3-state Potts model on the simple cubic lattice, with J₁, J₂, J₃ and J₄

The infinite simple cubic lattice consists of the integer points (x, y, z), with metric R² = x² + y² + z². Each site has one of 3 colours s, and H = Σ J δ(sᵢ, sⱼ), counting each pair once, with couplings labelled by symmetry class.

class | R² | example | pairs per site
1 | 1 | (0,0,0) to (1,0,0) | 3
2 | 2 | (0,0,0) to (1,1,0) | 6
3 | 3 | (0,0,0) to (1,1,1) | 4
4 | 4 | (0,0,0) to (2,0,0) | 3

Bound the ground-state energy per site, E₀, for (J₁, J₂, J₃, J₄) = (−10, 6, 1, 1), (20, 10, 1, 1), (6, 4, 1, −2), (1, 1, 1, −1), (8, 3, 3, −1) and (20, 5, 4, −3).

With spatial averages P = ⟨δ(sᵢ, sⱼ)⟩, the energy per site is E = 3J₁P₁ + 6J₂P₂ + 4J₃P₃ + 3J₄P₄. An inequality that holds in every state of a small cluster can be averaged over all the cluster's symmetry images. That makes it a linear constraint on these moments in any configuration, periodic or not. Below, a, b, c, … are the values on a cluster's sites, in order, and brackets give the classes of their pairs. Each step adds a constraint that the last optimum violates, and minimizes E again. The steps were picked from a wider search, with the final certificate known.

For (−10, 6, 1, 1), E = −30P₁ + 36P₂ + 4P₃ + 3P₄. Term by term, E ≥ −30 at the moments (P₁, P₂, P₃, P₄) = (1, 0, 0, 0).
On the right triangle a (0,0,0), b (1,0,0), c (0,1,0) [ab, ac in class 1; bc in 2], weights −1, 1, 1 give ⟨Σ N²⟩ = 3 − 4P₁ + 2P₂ ≥ 1, or L₁ = 1 − 2P₁ + P₂ ≥ 0. Here N is the total weight of the sites of one colour, and 3 integers with a given sum have the least Σ N² when as equal as possible. It was −1 at the last optimum; now linear programming gives E ≥ −15 at (1/2, 0, 0, 0).
On the tetrahedron a (0,0,0), b (1,0,0), c (0,1,0), d (0,0,1) [ab, ac, ad in 1; bc, bd, cd in 2], weights −1, 1, 1, 1 give ⟨Σ N²⟩ = 4 − 6P₁ + 6P₂ ≥ 1+1, or L₂ = 1 − 3P₁ + 3P₂ ≥ 0. It was −1/2; now E ≥ −10 at (1/3, 0, 0, 0).
On the tetrahedron a (−1,0,0), b (1,0,0), c (0,−1,1), d (0,1,1) [ac, ad, bc, bd in 3; ab, cd in 4], unit weights give ⟨Σ N²⟩ = 4 + 8P₃ + 4P₄ ≥ 4+1+1, or L₃ = −1 + 4P₃ + 2P₄ ≥ 0. It was −1; now E ≥ −9 at (1/3, 0, 1/4, 0).
On the regular tetrahedron a (0,0,0), b (1,1,0), c (1,0,1), d (0,1,1) [all pairs in class 2], unit weights give ⟨Σ N²⟩ = 4 + 12P₂ ≥ 4+1+1, or L₄ = −1 + 6P₂ ≥ 0. It was −1; now E ≥ −8 at (1/2, 1/6, 1/4, 0).
On a (−1,0,0), b (0,0,0), c (1,0,0), d (0,1,0) [ab, bc, bd in 1; ad, cd in 2; ac in 4], weights 1, −1, 1, 1 give ⟨Σ N²⟩ = 4 − 6P₁ + 4P₂ + 2P₄ ≥ 1+1, or L₅ = 1 − 3P₁ + 2P₂ + P₄ ≥ 0. It was −1/6; now E ≥ −47/6 at (1/2, 1/6, 1/6, 1/6).
On a (0,−1,0), b (−1,0,0), c (1,0,0), d (0,1,0), e (0,0,1) [ab, ac, ae, bd, be, cd, ce, de in 2; ad, bc in 4], unit weights give ⟨Σ N²⟩ = 5 + 16P₂ + 4P₄ ≥ 4+4+1, or L₆ = −1 + 4P₂ + P₄ ≥ 0. It was −1/6; now E ≥ −23/3 at (1/2, 1/6, 1/12, 1/3).
On the centred octahedron a (0,0,−1), b (0,−1,0), c (−1,0,0), d (0,0,0), e (1,0,0), f (0,1,0), g (0,0,1) [ad, bd, cd, de, df, dg in 1; ab, ac, ae, af, bc, be, bg, cf, cg, ef, eg, fg in 2; ag, bf, ce in 4], weights 1, 1, 1, −1, 1, 1, 1 give ⟨Σ N²⟩ = 7 − 12P₁ + 24P₂ + 6P₄ ≥ 4+4+1, or L₇ = −1 − 6P₁ + 12P₂ + 3P₄ ≥ 0. It was −1; now E ≥ −7 at (7/12, 1/4, 0, 1/2).
The certificate is E + 7 = 8L₂ + L₇ + 4P₃, in which no term is negative. From above, a search of periodic cells suggests colour 1 where 3y + z ≡ 0, 1 mod 6; colour 2 for 2, 3; otherwise colour 3 (6-site cell). Per cell 9 of 18, 6 of 36, 0 of 24 and 12 of 18 pairs are alike, and the moments are (1/2, 1/6, 0, 2/3), so E₀ = −7.
Relative to the ordering energy (a uniformly random configuration’s energy minus this one’s), 13/3 + 7 = 34/3, the gap went 203%, 71%, 26%, 18%, 8.8%, 7.4%, 5.9%, 0, and dropping one constraint reopens it to 18% (L₂) or 5.9% (L₇). The simpler choice of colour 1 where z ≡ 0 mod 3; colour 2 for 1; otherwise colour 3 (3-site cell) has moments (2/3, 1/3, 0, 2/3), so the certificate's nonzero term is L₇ = 1, and it lies 1 above the lower bound.

For (20, 10, 1, 1), E = 60P₁ + 60P₂ + 4P₃ + 3P₄. With L₁ to L₇, E ≥ 34/3 at (0, 1/6, 1/12, 1/3).
On the square a (0,0,0), b (1,0,0), c (0,1,0), d (1,1,0) [ab, ac, bd, cd in 1; ad, bc in 2], unit weights give ⟨Σ N²⟩ = 4 + 8P₁ + 4P₂ ≥ 4+1+1, or L₈ = −1 + 4P₁ + 2P₂ ≥ 0. It was −2/3; now E ≥ 64/3 at (1/6, 1/6, 1/12, 1/3).
On the rectangle a (0,0,0), b (1,1,0), c (0,0,1), d (1,1,1) [ac, bd in 1; ab, cd in 2; ad, bc in 3], unit weights give ⟨Σ N²⟩ = 4 + 4P₁ + 4P₂ + 4P₃ ≥ 4+1+1, or L₉ = −1 + 2P₁ + 2P₂ + 2P₃ ≥ 0. It was −1/6; now E ≥ 65/3 at (1/6, 1/6, 1/6, 1/3).
On the sites of L₇, weights 1, 1, 1, 2, 1, 1, 1 give ⟨Σ N²⟩ = 10 + 24P₁ + 24P₂ + 6P₄ ≥ 9+9+4, or L₁₀ = −2 + 4P₁ + 4P₂ + P₄ ≥ 0. It was −1/3; now E ≥ 68/3 at (1/6, 1/6, 1/6, 2/3).
On the cube a (0,0,0), b (1,0,0), c (0,1,0), d (1,1,0), e (0,0,1), f (1,0,1), g (0,1,1), k (1,1,1) [ab, ac, ae, bd, bf, cd, cg, dk, ef, eg, fk, gk in 1; ad, af, ag, bc, be, bk, ce, ck, df, dg, ek, fg in 2; ak, bg, cf, de in 3], unit weights give ⟨Σ N²⟩ = 8 + 24P₁ + 24P₂ + 8P₃ ≥ 9+9+4, or L₁₁ = −7 + 12P₁ + 12P₂ + 4P₃ ≥ 0. It was −7/3; now E ≥ 25 at (1/6, 1/6, 3/4, 2/3).
The certificate is E − 25 = 3L₄ + 9L₈ + 3L₁₀ + L₁₁. Take colour 1 where 5x + 6y − z ≡ 0, 1, 3, 10 mod 12; colour 2 for 2, 4, 5, 7; otherwise colour 3 (12-site cell). Per cell 6 of 36, 12 of 72, 36 of 48 and 24 of 36 pairs are alike, which matches the optimum, so E₀ = 25.
Relative to the ordering energy, 127/3 − 25 = 52/3, the gap went 79%, 21%, 19%, 13%, 0, and dropping one constraint reopens it to 17% (L₄), 17% (L₈), 5.8% (L₁₀) or 13% (L₁₁). For general couplings the multipliers are (4J₂ − J₁ − 4J₃ − 4J₄)/4 on L₄, (3J₁ − 12J₃ − 12J₄)/4 on L₈, 3J₄ on L₁₀ and J₃ on L₁₁. Varying J₄ alone, the proof holds for 0 ≤ J₄ ≤ 4. Below 0 the structure is beaten by colour 1 at (0,0,0), (1,1,1); colour 2 at (1,0,0), (0,1,0), (0,1,1); otherwise colour 3, with periods (2,0,0), (0,2,0), (0,0,2) (8-site cell), with moments (1/6, 1/6, 3/4, 1). Above 4 it is beaten by colour 1 where x + y − z ≡ 0 mod 3; colour 2 for 1; otherwise colour 3 (3-site cell), with moments (0, 1/2, 1/4, 0).

For (6, 4, 1, −2), E = 18P₁ + 24P₂ + 4P₃ − 6P₄. With L₁ to L₁₁, E ≥ 4 at (1/6, 1/6, 3/4, 1).
The certificate is E − 4 = (3/2)L₄ + (3/2)L₈ + L₁₁ + 6(1 − P₄). Take colour 1 at (0,0,0), (1,1,1); colour 2 at (1,0,0), (0,1,0), (0,1,1); otherwise colour 3, with periods (2,0,0), (0,2,0), (0,0,2) (8-site cell). Per cell 4 of 24, 8 of 48, 24 of 32 and 24 of 24 pairs are alike, which matches the optimum, so E₀ = 4.
Relative to the ordering energy, 40/3 − 4 = 28/3, dropping one constraint reopens the gap to 16% (L₄), 5.4% (L₈) or 25% (L₁₁). As P₁ = 1/6 − (1/12)L₄ + (1/4)L₈, any configuration within ε of E₀ has 1/6 − (1/18)ε ≤ P₁ ≤ 1/6 + (1/6)ε.

For (1, 1, 1, −1), E = 3P₁ + 6P₂ + 4P₃ − 3P₄. With L₁ to L₁₁, E ≥ −3/4 at (5/12, 1/6, 0, 1).
The certificate is E + 3/4 = (1/2)L₄ + (1/4)L₁₁ + 3P₃ + 3(1 − P₄). Take colour 1 at (0,0,0), (0,0,1); colour 2 at (0,1,0), (1,1,0), (0,1,1); otherwise colour 3, with periods (2,0,0), (0,2,0), (0,0,2) (8-site cell). Per cell 10 of 24, 8 of 48, 0 of 32 and 24 of 24 pairs are alike, which matches the optimum, so E₀ = −3/4.
Relative to the ordering energy, 10/3 + 3/4 = 49/12, dropping one constraint reopens the gap to 3.1% (L₄) or 6.1% (L₁₁). For general couplings the multipliers are (2J₂ − J₁)/2 on L₄, J₁/4 on L₁₁, 4J₃ − J₁ on P₃ and −3J₄ on (1 − P₄). Varying J₄ alone, the proof holds for J₄ ≤ 0.

For (8, 3, 3, −1), E = 24P₁ + 18P₂ + 12P₃ − 3P₄. With L₁ to L₁₁, E ≥ 15/2 at (0, 7/12, 0, 1).
On a (0,0,0), b (0,1,0), c (1,1,0), d (0,0,1), e (1,0,1), with [ab] for δ(a, b), add these lines, whose means follow the arrows:
  2([ab] + [ad] + [bc] + [de]) → 8P₁
  2[bd] + [ac] + [ae] + [ce] → 5P₂
  2([be] + [cd]) → 4P₃
Over 3⁵ states the least sum is 3, so L₁₂ = −3 + 8P₁ + 5P₂ + 4P₃ ≥ 0. It was −1/12; now E ≥ 23/3 at (1/36, 5/9, 0, 1).
On the octahedron a (0,0,0), b (0,1,0), c (1,1,0), d (0,0,1), e (1,0,1), f (1,1,1), add:
  2([ab] + [ad] + [bc] + [cf] + [de] + [ef]) → 12P₁
  [ac] + [ae] + [bd] + [bf] + [ce] + [df] → 6P₂
  2([af] + [be] + [cd]) → 6P₃
Over 3⁶ states the least sum is 4, so L₁₃ = −2 + 6P₁ + 3P₂ + 3P₃ ≥ 0. It was −1/6; now E ≥ 8 at (1/12, 1/2, 0, 1).
The certificate is E − 8 = L₁₁ + 2L₁₃ + 2P₃ + 3(1 − P₄). Take colour 1 at (0,0,0), (0,1,0); colour 2 at (1,0,0), (0,0,1), (1,1,1); otherwise colour 3, with periods (2,0,0), (0,2,0), (0,0,2) (8-site cell). Per cell 2 of 24, 24 of 48, 0 of 32 and 24 of 24 pairs are alike, which matches the optimum, so E₀ = 8.
Relative to the ordering energy, 17 − 8 = 9, the gap went 5.6%, 3.7%, 0, and dropping one constraint reopens it to 17% (L₁₁) or 3.7% (L₁₃). As P₂ = 1/2 + (1/6)L₁₁ − (1/3)L₁₃ + (1/3)P₃, any configuration within ε of E₀ has 1/2 − (1/6)ε ≤ P₂ ≤ 1/2 + (1/6)ε.

For (20, 5, 4, −3), E = 60P₁ + 30P₂ + 16P₃ − 9P₄. With L₁ to L₁₃, E ≥ 37/4 at (0, 13/24, 1/8, 1).
On a (0,0,0), b (1,0,0), c (0,1,0), d (1,1,0), e (0,0,1), add:
  2([ab] + [ac] + [ae] + [bd] + [cd]) → 10P₁
  2[ad] + [bc] + [be] + [ce] → 5P₂
  2[de] → 2P₃
Over 3⁵ states the least sum is 3, so L₁₄ = −3 + 10P₁ + 5P₂ + 2P₃ ≥ 0. It was −1/24; now E ≥ 85/9 at (0, 5/9, 1/9, 1).
On a (0,0,0), b (1,0,0), c (0,1,0), d (1,1,0), e (0,0,1), f (1,0,1), add:
  2([ab] + [ac] + [ae] + [bd] + [bf] + [cd] + [ef]) → 14P₁
  [ad] + [af] + [bc] + [be] + [ce] + [df] → 6P₂
  2([cf] + [de]) → 4P₃
Over 3⁶ states the least sum is 4, so L₁₅ = −2 + 7P₁ + 3P₂ + 2P₃ ≥ 0. It was −1/9; now E ≥ 10 at (0, 1/2, 1/4, 1).
The certificate is E − 10 = L₁₁ + 6L₁₅ + 6P₁ + 9(1 − P₄). Take colour 1 at (0,0,0), (1,1,1); colour 2 at (1,0,0), (0,1,0), (0,0,1); otherwise colour 3, with periods (2,0,0), (0,2,0), (0,0,2) (8-site cell). Per cell 0 of 24, 24 of 48, 8 of 32 and 24 of 24 pairs are alike, which matches the optimum, so E₀ = 10.
Relative to the ordering energy, 97/3 − 10 = 67/3, the gap went 3.4%, 2.5%, 0, and dropping one constraint reopens it to 2.5% (L₁₁) or 2.5% (L₁₅). For general couplings the multipliers are J₂ − J₃ on L₁₁, 4J₃ − 2J₂ on L₁₅, 3J₁ + 2J₂ − 16J₃ on P₁ and −3J₄ on (1 − P₄). Varying J₃ alone, the proof holds for 5/2 ≤ J₃ ≤ 35/8.

The searches whose results were kept took 0.2 s, with candidate clusters and inequalities already listed.